Concavity between exact solutions for a sextic potential in three dimensions

(a) A particle in three dimensions has H = −∇² + V with V = 9r⁶ + 3r⁴ − 119r²/4 (ħ²/2m = 1). E₀ is its lowest energy. Enclose E₀ using nearby potentials whose lowest states are known in closed form.
(b) As in (a), with V = 9r⁶ + 6r⁴ − 29r².

Bounds, including those on roots, are rounded outwards (lower ones down, upper ones up). Gaps and percentages come from the rounded numbers as printed.

(a) The ground state has no node, so work among radial states. Here ∇²ψ = ψ″ + 2ψ′/r, with weight r².

Let λ be the coefficient of r² in V, here −119/4. The lowest level E(λ) is a minimum of linear functions, so it is concave. With φ = e^(−3r⁴/4 − r²/4),
  Hφ = [(λ + 59/4)r² + 3/2]φ
  H(r²φ) = [(λ + 107/4)r⁴ + 7r²/2 − 6]φ
  H(r⁴φ) = [(λ + 155/4)r⁶ + 11r⁴/2 − 20r²]φ
  H(r⁶φ) = [(λ + 203/4)r⁸ + 15r⁶/2 − 42r⁴]φ
At λ = −12N − 59/4, H keeps polynomials of degree N in r², times φ. The N + 1 eigenfunctions so found have at most N nodes, so they are the lowest.

N = 0, λ = −59/4: E = 3/2.

N = 1, λ = −107/4: the matrix [[3/2, −6], [−12, 7/2]] has the characteristic polynomial E² − 5E − 267/4, with lowest root 5/2 − √73, between −6.0441 and −6.044.

N = 2, λ = −155/4: the matrix [[3/2, −6, 0], [−24, 7/2, −20], [0, −12, 11/2]] has the characteristic polynomial E³ − 21E²/2 − 1405E/4 + 8985/8, with lowest root between −15.9455 and −15.9454.

N = 3, λ = −203/4: the matrix [[3/2, −6, 0, 0], [−36, 7/2, −20, 0], [0, −24, 11/2, −42], [0, 0, −12, 15/2]] has the characteristic polynomial E⁴ − 18E³ − 2177E²/2 + 18747E/2 + 1473993/16, with lowest root between −28.2284 and −28.2283.

The chord from N = 1 to 2 lies under the curve, so E₀ ≥ (3/4)(−6.0441) + (1/4)(−15.9455) ≥ −8.5195. The chord from N = 3 to 2, continued, lies over it: E₀ ≤ (7/4)(−15.9454) − (3/4)(−28.2284) ≤ −6.7331. The chord from N = 0 to 1, continued, lies over it: E₀ ≤ (5/4)(−6.044) − (1/4)(1.5) ≤ −7.93.

A rough trial state does no better. Take ψ = (1 + 12r²)φ with φ = e^(−9r²/4), so that ψ′/φ = 39r/2 − 54r³. Averaging over the normalized φ², ⟨rⁿ⁺²⟩/⟨rⁿ⟩ = (n + 3)/9, so ⟨r²⟩ = 1/3, ⟨r⁴⟩ = 5/27, ⟨r⁶⟩ = 35/243, ⟨r⁸⟩ = 35/243 and ⟨r¹⁰⟩ = 385/2187. Then
  norm = ⟨144r⁴ + 24r² + 1⟩ = 80/3 + 8 + 1 = 107/3
  kinetic = ⟨2916r⁶ − 2106r⁴ + 1521r²/4⟩ = 420 − 390 + 507/4 = 627/4
  potential = ⟨1296r¹⁰ + 648r⁸ − 4203r⁶ − 711r⁴ − 119r²/4⟩ = 6160/27 + 280/3 − 16345/27 − 395/3 − 119/12 = −15317/36
and E₀ ≤ (627/4 − 15317/36)/(107/3) = −4837/642 < −7.5342.

So −8.5195 ≤ E₀ ≤ −7.9300, a gap of 6.2% of the zero-point energy (9.55). Numerically (uncertified) E₀ ≈ −8.28990. On the same scale the lower bound misses it by 2.4%, and the upper bounds −6.7331, −7.9300 and −7.5342 by 16%, 3.8% and 7.9%.

(b) Let λ be the coefficient of r² in V, here −29. With φ = e^(−3r⁴/4 − r²/2),
  Hφ = [(λ + 14)r² + 3]φ
  H(r²φ) = [(λ + 26)r⁴ + 7r² − 6]φ
  H(r⁴φ) = [(λ + 38)r⁶ + 11r⁴ − 20r²]φ
  H(r⁶φ) = [(λ + 50)r⁸ + 15r⁶ − 42r⁴]φ
At λ = −12N − 14, H keeps polynomials of degree N in r², times φ.

N = 0, λ = −14: E = 3.

N = 1, λ = −26: the matrix [[3, −6], [−12, 7]] has the characteristic polynomial E² − 10E − 51, with lowest root 5 − 2√19, between −3.7178 and −3.7177.

N = 2, λ = −38: the matrix [[3, −6, 0], [−24, 7, −20], [0, −12, 11]] has the characteristic polynomial E³ − 21E² − 253E + 2073, with lowest root between −12.5016 and −12.5015.

N = 3, λ = −50: the matrix [[3, −6, 0, 0], [−36, 7, −20, 0], [0, −24, 11, −42], [0, 0, −12, 15]] has the characteristic polynomial E⁴ − 36E³ − 754E² + 17100E + 44505, with lowest root between −23.5264 and −23.5263.

The chord from N = 1 to 2 lies under the curve, so E₀ ≥ (3/4)(−3.7178) + (1/4)(−12.5016) ≥ −5.9138. The chord from N = 3 to 2, continued, lies over it: E₀ ≤ (7/4)(−12.5015) − (3/4)(−23.5264) ≤ −4.2328. The chord from N = 0 to 1, continued, lies over it: E₀ ≤ (5/4)(−3.7177) − (1/4)(3) ≤ −5.3971.

A rough trial state does no better. Take ψ = (1 + 8r²)φ with φ = e^(−9r²/4), so that ψ′/φ = 23r/2 − 36r³. Averaging over the normalized φ², ⟨rⁿ⁺²⟩/⟨rⁿ⟩ = (n + 3)/9, so ⟨r²⟩ = 1/3, ⟨r⁴⟩ = 5/27, ⟨r⁶⟩ = 35/243, ⟨r⁸⟩ = 35/243 and ⟨r¹⁰⟩ = 385/2187. Then
  norm = ⟨64r⁴ + 16r² + 1⟩ = 320/27 + 16/3 + 1 = 491/27
  kinetic = ⟨1296r⁶ − 828r⁴ + 529r²/4⟩ = 560/3 − 460/3 + 529/12 = 929/12
  potential = ⟨576r¹⁰ + 528r⁸ − 1751r⁶ − 458r⁴ − 29r²⟩ = 24640/243 + 6160/81 − 61285/243 − 2290/27 − 29/3 = −13708/81
and E₀ ≤ (929/12 − 13708/81)/(491/27) = −29749/5892 < −5.0490.

So −5.9138 ≤ E₀ ≤ −5.3971, a gap of 5.7% of the zero-point energy (9.09). Numerically (uncertified) E₀ ≈ −5.70636. On the same scale the lower bound misses it by 2.3%, and the upper bounds −4.2328, −5.3971 and −5.0490 by 16%, 3.4% and 7.2%.